Two-electron density-matrix bounds for singlet GaH₂⁻ with Ga–H at 2.9 Å, (6e, 6o)

The model geometry, chosen for the singlet, is C2v, with these bond lengths in Å: each Ga–H 1.71. Angle: H1–Ga–H2 92°. From there Ga–H1 and Ga–H2 are set to 2.9 Å, the pieces moving rigidly. H is the Coulomb Hamiltonian of 6 electrons in the 6 natural orbitals of a ¹A₁ CASSCF/def2-SVP solution, with 14 inner orbitals (7 a₁, 1 a₂, 3 b₁, 3 b₂) kept full. This finite model is defined by its integrals in double precision, and its lower bounds say nothing about the continuum.

Orbitals (C2v labels; main atomic weights):
1 (a₁): Ga 4s
2 (b₂): σ(Ga–H); H 1s 69%, Ga 4p 29%
3 (a₁): σ(Ga–H); H 1s 60%, Ga 4p 34%
4 (a₁): σ*(Ga–H); Ga 4p 59%, H 1s 33%
5 (b₂): σ*(Ga–H); Ga 4p 64%, H 1s 31%
6 (b₁): Ga 4pπ

The determinant Φ with occupations |222000⟩ lies at −1923.9862 hartree. E is H's lowest singlet eigenvalue, in millihartree (mEh) from there, and −E will be called the correlation energy. How closely does each positivity condition bound E, and what does it forbid?

Energy bounds are rounded outwards (lower ones down, upper ones up). The gaps and percentages that follow come from the printed numbers, and are rounded down where marked ≥.

⟨H⟩ is linear in the one- and two-electron density matrices (the moments), so its minimum under conditions that every state obeys is a lower bound, here certified in interval arithmetic. The minimizing moments are called the optimum. With annihilators a, occupations n = a†a and their total N, ⟨B†B⟩ ≥ 0 for any linear combination B of monomials aa (D), a†a† (Q) or a†a (G). For aaa (T1) or a†aa (T2), the three-electron terms cancel in ⟨B†B + BB†⟩ ≥ 0. The moments are spin-invariant, and obey the sum rules ⟨X(N − 6)⟩ = ⟨XS_z⟩ = 0 for X = 1 or a†a. So the 6 electrons form 6 singlet and 9 triplet pairs, as do the 6 holes. The 135 distinct moments fill blocks of these sizes.
operators | A₁ | A₂ | B₁ | B₂
D, Q, spin 0 | 10 | 2 | 3 | 6
D, Q, spin 1 | 4 | 2 | 3 | 6
G, spin 0 | 14 | 4 | 6 | 12
G, spin 1 | 14 | 4 | 6 | 12
T1, spin 1/2 | 23 | 12 | 13 | 22
T1, spin 3/2 | 4 | 6 | 4 | 6
T2, spin 1/2 | 72 | 36 | 40 | 68
T2, spin 3/2 | 27 | 18 | 17 | 28

H couples Φ by V = 115 mEh to a function with occupations |211110⟩ that lies Δ = 672 above it, so those two alone reach about Δ/2 − √(V² + Δ²/4) = −19. Full CI (56 ¹A₁ functions) gives a state Ψ with the leading weights |222000⟩ 0.865, |211110⟩ 0.049, |202020⟩ 0.016, |220200⟩ 0.016, |022002⟩ 0.014, |202200⟩ 0.011 and occupations 1.953, 1.884, 1.880, 0.118, 0.113, 0.052. Ψ proves E ≤ −76.2231 and is numerically exact, so a lower bound's gap to that is its own slack. Among cheaper upper bounds, CISD (20 functions) gives −70.4, CISDT (36 functions) gives −70.7 and CISDTQ (52 functions) gives −76.102.

In the ladder, Pauli caps each spin orbital at one electron. An eigenvalue is the least value of a condition's mean square over B with coefficients of norm 1, and the last column has those below −10⁻⁵ of the next two conditions, at each optimum.
conditions | E ≥ | gap | gap over −E | seconds | eigenvalues
D | −1114 | 1037.7769 | 1361% | 0.01 | Q −1.4, G −2.9
D+Pauli | −1034 | 957.7769 | 1257% | 0.01 | Q −0.95, G −2.2
DQ | −112.0 | 35.7769 | 47% | 0.02 | G −0.26, T1 −0.15
DG | −89.89 | 13.6669 | 18% | 0.03 | Q −0.069, T1 −0.073
DQG | −79.28 | 3.0569 | 4.0% | 0.03 | T1 −0.013, T2 −0.021
DQG+T1 | −76.876 | 0.6529 | 0.86% | 0.06 | T2 −0.0019
DQG+T2 | −76.2541 | 0.0310 | 0.041% | 0.2 | –
DQG+T1+T2 | −76.2541 | 0.0310 | 0.041% | 0.2 | –

D alone lets orbital 1 [Ga 4s] hold 2.61 electrons, and Pauli closes 7.7% of the D gap.

The D+Pauli optimum violates Q, for example on orbital 1 [Ga 4s]. For B = a†₁↑a†₁↓, B†B = (1−n₁↑)(1−n₁↓) = 1 − n₁↑ − n₁↓ + n₁↑n₁↓ has the mean 0.018 in Ψ, but −0.685 in that optimum. In all, Q closes 96% of the D+Pauli gap. Imposing this inequality alone gives E ≥ −997, or 4.0% of the gain from Q.

The DQ optimum violates G, for example on orbital 1 [Ga 4s]. For B = a†₁↑a₁↓, B†B = (1−n₁↑)n₁↓ = n₁↓ − n₁↑n₁↓ has the mean 0.006 in Ψ, but −0.036 in that optimum. In all, G closes 91% of the DQ gap. Imposing this inequality alone gives E ≥ −109.0, or 9.2% of the gain from G.

The DG optimum violates Q, for example on orbitals 1 [Ga 4s], 3 [σ(Ga–H)] and 4 [σ*(Ga–H)]. Take B₁ = a†₁↑a†₁↓, B₂ = a†₃↑a†₄↓ and B₃ = a†₃↓a†₄↑.
rounded mean of | Ψ | DG
B₁†B₁ = (1−n₁↑)(1−n₁↓) = 1 − n₁↑ − n₁↓ + n₁↑n₁↓ | 0.018 | 0.029
B₂†B₂ = (1−n₃↑)(1−n₄↓) = 1 − n₃↑ − n₄↓ + n₃↑n₄↓ | 0.027 | 0.021
B₃†B₃ = (1−n₃↓)(1−n₄↑) = 1 − n₃↓ − n₄↑ + n₃↓n₄↑ | 0.027 | 0.021
B₁†B₂ = a₁↓a₁↑a†₃↑a†₄↓ = a†₃↑a†₄↓a₁↓a₁↑ | 0.000 | 0.023
B₁†B₃ = a₁↓a₁↑a†₃↓a†₄↑ = a†₃↓a†₄↑a₁↓a₁↑ | 0.000 | −0.023
B₂†B₃ = a₄↓a₃↑a†₃↓a†₄↑ = a†₃↓a†₄↑a₄↓a₃↑ | 0.000 | 0.006
For B = B₁ − B₂ + B₃, the last column gives ⟨B†B⟩ = 0.029 + 0.021 + 0.021 − 2×0.023 − 2×0.023 − 2×0.006 = −0.033, against 0.072 in Ψ. In all, Q closes 78% of the DG gap. Imposing this 3×3 block alone gives E ≥ −89.80, or 0.8% of the gain from Q. All of Q on these 3 orbitals gives E ≥ −89.46, or 4.1% of that gain.

The DQG optimum violates T1, for example on orbitals 2, 3 [σ(Ga–H)] and 5 [σ*(Ga–H)]. Take B₁ = a₅↑a₃↓a₃↑ and B₂ = a₅↑a₂↓a₂↑ (braces are anticommutators).
rounded mean of | Ψ | DQG
{B₁†, B₁} = n₃↑n₃↓n₅↑ + (1−n₃↑)(1−n₃↓)(1−n₅↑) = 1 − n₃↑ − n₃↓ − n₅↑ + n₃↑n₃↓ + n₃↑n₅↑ + n₃↓n₅↑ | 0.036 | 0.035
{B₂†, B₂} = n₂↑n₂↓n₅↑ + (1−n₂↑)(1−n₂↓)(1−n₅↑) | 0.022 | 0.007
{B₁†, B₂} = [n₅↑ + (1−n₅↑)]a†₃↑a†₃↓a₂↓a₂↑ = a†₃↑a†₃↓a₂↓a₂↑ | 0.026 | 0.027
In the last column the cross term's size exceeds the Cauchy–Schwarz limit √(0.035×0.007) = 0.016. For B = B₁ − B₂, ⟨B†B + BB†⟩ = 0.035 + 0.007 − 2×0.027 = −0.012, against 0.006 in Ψ. In all, T1 closes 79% of the DQG gap. Imposing this 2×2 block alone gives E ≥ −79.08, or 8.3% of the gain from T1. All of T1 on these 3 orbitals gives E ≥ −79.08, or 8.3% of that gain.

The DQG optimum violates T2, for example on orbitals 1 [Ga 4s], 3 [σ(Ga–H)] and 6 [Ga 4pπ]. Take B₁ = a†₁↓a₆↓a₁↑ and B₂ = a†₃↓a₆↓a₁↑.
rounded mean of | Ψ | DQG
{B₁†, B₁} = n₁↑(1−n₁↓)n₆↓ + (1−n₁↑)n₁↓(1−n₆↓) = n₁↓ − n₁↑n₁↓ + n₁↑n₆↓ − n₁↓n₆↓ | 0.006 | 0.004
{B₂†, B₂} = n₁↑(1−n₃↓)n₆↓ + (1−n₁↑)n₃↓(1−n₆↓) | 0.004 | 0.001
{B₁†, B₂} = −[n₁↑n₆↓ − (1−n₁↑)(1−n₆↓)]a†₃↓a₁↓ = (1 − n₁↑ − n₆↓)a†₃↓a₁↓ | 0.003 | 0.008
In the last column the cross term's size exceeds the Cauchy–Schwarz limit √(0.004×0.001) = 0.002. For B = B₁ − B₂, ⟨B†B + BB†⟩ = 0.004 + 0.001 − 2×0.008 = −0.011, against 0.004 in Ψ. In all, T2 closes 99% of the DQG gap. Imposing this 2×2 block alone gives E ≥ −79.18, or 3.3% of the gain from T2. All of T2 on these 3 orbitals gives E ≥ −78.80, or 16% of that gain.

The DQG+T1 optimum violates T2, for example on orbitals 2 [σ(Ga–H)] and 4, 5 [σ*(Ga–H)]. Take B₁ = a†₅↓a₄↑a₂↑ and B₂ = a†₄↓a₅↑a₂↑.
rounded mean of | Ψ | DQG+T1
{B₁†, B₁} = n₂↑n₄↑(1−n₅↓) + (1−n₂↑)(1−n₄↑)n₅↓ = n₅↓ + n₂↑n₄↑ − n₂↑n₅↓ − n₄↑n₅↓ | 0.03480 | 0.03808
{B₂†, B₂} = n₂↑(1−n₄↓)n₅↑ + (1−n₂↑)n₄↓(1−n₅↑) | 0.02153 | 0.02062
{B₁†, B₂} = −[n₂↑ + (1−n₂↑)]a†₄↑a†₄↓a₅↓a₅↑ = −a†₄↑a†₄↓a₅↓a₅↑ | −0.02715 | −0.02832
In the last column the cross term's size exceeds the Cauchy–Schwarz limit √(0.03808×0.02062) = 0.02802. For B = 3B₁ + 4B₂, ⟨B†B + BB†⟩ = 9×0.03808 + 16×0.02062 − 24×0.02832 = −0.00704, against 0.00608 in Ψ. In all, T2 closes 95% of the DQG+T1 gap. Imposing this 2×2 block alone gives E ≥ −76.869, or 1.1% of the gain from T2. All of T2 on these 3 orbitals gives E ≥ −76.863, or 2.1% of that gain.

The optima's moments, here and above, are uncertified. In this selection, n with no arrow counts both spins, and S is an orbital's spin.
rounded mean of | Ψ | DQG+T1+T2 | DQG+T1 | DQG | DQ
n₁ | 1.953 | 1.953 | 1.951 | 1.943 | 1.880
n₂ | 1.884 | 1.884 | 1.883 | 1.882 | 1.802
n₃ | 1.880 | 1.880 | 1.878 | 1.872 | 1.810
n₄ | 0.118 | 0.118 | 0.120 | 0.122 | 0.164
n₅ | 0.113 | 0.113 | 0.115 | 0.119 | 0.155
n₆ | 0.052 | 0.052 | 0.053 | 0.063 | 0.191
a†₅↑a†₅↓a₂↓a₂↑ | −0.129 | −0.130 | −0.134 | −0.144 | −0.262
a†₄↑a†₄↓a₃↓a₃↑ | −0.126 | −0.126 | −0.131 | −0.137 | −0.240
a†₆↑a†₆↓a₁↓a₁↑ | −0.124 | −0.124 | −0.123 | −0.124 | −0.253
S₄·S₅ | −0.040 | −0.040 | −0.041 | −0.028 | −0.003
S₂·S₃ | −0.038 | −0.038 | −0.040 | −0.039 | −0.049

So −76.2541 ≤ E ≤ −76.2231. CISD provably holds at least 70.4/79.28 ≥ 88.7% of the correlation energy by DQG, and 70.4/76.2541 ≥ 92.3% by DQG+T1+T2.